Three proposed lower bounds for masses 3, 1 and ∞ and charges −1, −1 and 5

In the 3D continuum (ħ = 1), three particles with masses 3, 1 and ∞ and charges −1, −1 and 5 have
H = p₁²/6 + p₂²/2 + 1/r₁₂ − 5/r₁₃ − 5/r₂₃.
E is the bottom of the spectrum, with particle 3 fixed.
Test these claims.
(a) The exact ground state has ⟨1/r₁₂⟩ ≥ 1/(⟨r₁₃⟩ + ⟨r₂₃⟩), and 1s orbitals have ⟨r⟩ = 0.1 and 0.3, so E ≥ −50 + 1/(0.1 + 0.3).
(b) The state exp(−15r₁₃ − 5r₂₃) minimizes the rest of H, and any change to it costs energy, so adding its repulsion gives E ≥ −50 + 285/64.
(c) In exp(−15r₁₃ − 5r₂₃), H has a mean of −45.5469 and a variance of 15.73. The continuum starts at −75/2, so by Temple's inequality E ≥ −45.5469 − 15.73/(45.5469 − 75/2).

Final and intermediate bounds are rounded outwards (lower ones down, upper ones up) unless marked otherwise, with their coefficients rounded in the safe direction and a claim's variance up. The gap comes from the printed bounds.

1. A trial state. Any state's mean energy bounds E from above. Put r₁₂ = x + y, r₁₃ = x + z, r₂₃ = y + z, with volume r₁₂r₁₃r₂₃ dx dy dz. For the weight exp(−αx − βy − γz), let Π = αβγ. In units of 1/Π³, the overlap (the integral of 1) is 2(α + β + γ)(αβ + αγ + βγ) − 4Π, and the integral of 1/r₁₂ is 2α²β² + (α + β + γ)Π. By parts, ψ = e^(−F) has ⟨p²⟩ = ⟨∇²F⟩/2. Take ψ = exp(−7r₁₃/2 − r₂₃).
ψ² has (α, β, γ) = (7, 2, 9), Π = 126 and overlap 2·18·95 − 4·126 = 2916. 1/r₁₂ gives 2·14² + 2268 = 2660, 1/r₁₃ gives 2·63² + 2268 = 10206 and 1/r₂₃ gives 2·18² + 2268 = 2916.
Then p₁² gives (7/2)·10206 = 35721 and p₂² gives 2916. The kinetic energy is (1/6)·35721 + (1/2)·2916 = 14823/2 and the net attraction is −2660 + 5·10206 + 5·2916 = 62950.
Multiplying the exponents by λ gives ⟨H⟩ ≤ 2.54167λ² − 21.5877λ. At λ ≈ 4.247, E ≤ −21.5877²/(4·2.54167) ≤ −45.838.

2. A bound that holds. Without 1/r₁₂ the ground state is exp(−15r₁₃ − 5r₂₃), at −75/2 − 25/2 = −50, and the next level is 75/8 higher. The bare ground state has ⟨r₁₂⟩ = 3/30 + 3/10 − (3·15² + 7·15·5 + 3·5²)/(2·20³) = 41/128, so by Cauchy–Schwarz 1/r₁₂ is at least 1/(41/128) times its projector. That lifts this one state and leaves the next level where it is.
E ≥ −50 + min(1/(41/128), 75/8) = −1922/41 ≥ −46.879.

3. The claims.
(a) comes to −47.5. That's true, as E ≥ −46.879, but the argument fails. Those radii belong to the bare orbitals, and nothing here bounds the exact state's.
(b) comes to −45.547 (rounded down), and is false: the trial state lies at least 0.291 below it. A small change costs only at second order, and lowers the repulsion at first order. First-order perturbation theory is an upper bound.
(c) comes to −47.501 (rounded up). That's true, as E ≥ −46.879, but the argument fails. Temple needs a lower bound on the second level, and the tail −4/r puts infinitely many levels below −75/2. Dropping the repulsion proves only that the second level is at least −325/8.

Result: −46.879 ≤ E ≤ −45.838. The gap is 2.3% of the trial state's total binding, 45.838.